Rydberg blockade on a 9-site patch of the maple-leaf lattice, at detuning Δ = −1

9 atoms sit on a triangular grid of spacing 1 (dots are empty):
   1   .
 2   3   4
   .   5
 6   7   8
   9   .
A radius of 1.9 blockades 19 pairs: 1–2, 1–3, 1–4, 2–3, 2–5, 2–6, 3–4, 3–5, 3–7, 4–5, 4–8, 5–6, 5–7, 5–8, 6–7, 6–9, 7–8, 7–9, 8–9. No such pair may be doubly excited. In units of half the Rabi frequency, H = −Σ σˣᵢ − Δk on the allowed configurations, where k counts excited atoms and Δ = −1. Bound the lowest energy E₀.

Bounds, including those on Hψ/ψ, ⟨k⟩ and the cliques' levels, are rounded outwards (lower ones down, upper ones up). Widths come from the printed bounds.

Keeping the blockade only inside the cliques {1,2,3}, {4,5,8}, {6,7,9} enlarges the space, which can only lower the energy. Each clique is then a superatom whose drive grows as √size, with lowest level −(−1 + √(1 + 4×3))/2 > −1.303, so E₀ ≥ −3×1.303 = −3.909.

Off-diagonal elements are ≤ 0, so E₀ ≥ min Hψ/ψ for any ψ > 0 (Barta). The N(k) configurations with k excitations leave at most F(k) atoms free to be excited. Take ψ = 0.44ᵏ. Then Hψ/ψ (last column) is lowest for an excited set that leaves the most free:
k | N | such a set | its free atoms | F | −k/0.44 + k − 0.44F ≥
0 | 1 | {} | {1…9} | 9 | −3.96
1 | 9 | {1} | {5…9} | 5 | −3.48
2 | 17 | {2,4} | {7,9} | 2 | −3.43
3 | 5 | {1,5,9} | {} | 0 | −3.82
So this ψ gives E₀ ≥ −3.96. From above, ψ = 0.4ᵏ weights the rows by N×0.16ᵏ ≈ 1, 1.44, 0.435, 0.0205. The unrounded weights give ⟨k⟩ ≥ 0.819, so E₀ ≤ −(−1 + 2/0.4)⟨k⟩ ≤ −3.27.

Now let ψ be any function of k. Barta gives E₀ ≥ −3.62 if every ratio r(k) = ψ(k+1)/ψ(k) has F(k)r(k) ≤ 3.62 + k − k/r(k−1). Rounding each down:
  r(0) = 3.62/9 → 0.402
  r(1) = (3.62 + 1 − 1/0.402)/5 → 0.426
  r(2) = (3.62 + 2 − 2/0.426)/2 → 0.462
and finally 3.62 + 3 − 3/0.462 ≈ 0.13 ≥ 0. This is a tridiagonal eigenproblem with squared off-diagonals (k+1)F(k) = 9, 10, 6. Rayleigh's upper bound replaces F(k) by its mean (k+1)N(k+1)/N(k), giving 9, 2²×17/9 ≈ 7.56, 3²×5/17 ≈ 2.65.

Barta's and Rayleigh's bounds, each optimized separately, with parameters counted after symmetry and widths relative to the 3.30794 that driving provably gains:
  ψ(k), from the two tridiagonal eigenvalues (3 parameters): [−3.6145, −3.2887], 9.8%
  a factor per excited atom (4 parameters): [−3.9084, −3.2983], 18%
  × a function of k (6 parameters): [−3.4086, −3.3038], 3.2%
  × a factor per free atom (10 parameters): [−3.3157, −3.3078], 0.24%
  × pair factors at distance 2 in the blockade graph (13 parameters): [−3.30813, −3.30794], 0.0057%
  eigenvector (all 32 configurations): [−3.30795, −3.30794]

Eigenvectors also give E₀ ≥ −3.1167 at Δ = −1.25 and −3.517 at −0.75. By concavity in Δ, the ground state's ⟨k⟩ lies between 4(3.30794 − 3.1167) = 0.76496 and 4(3.517 − 3.30794) = 0.83624.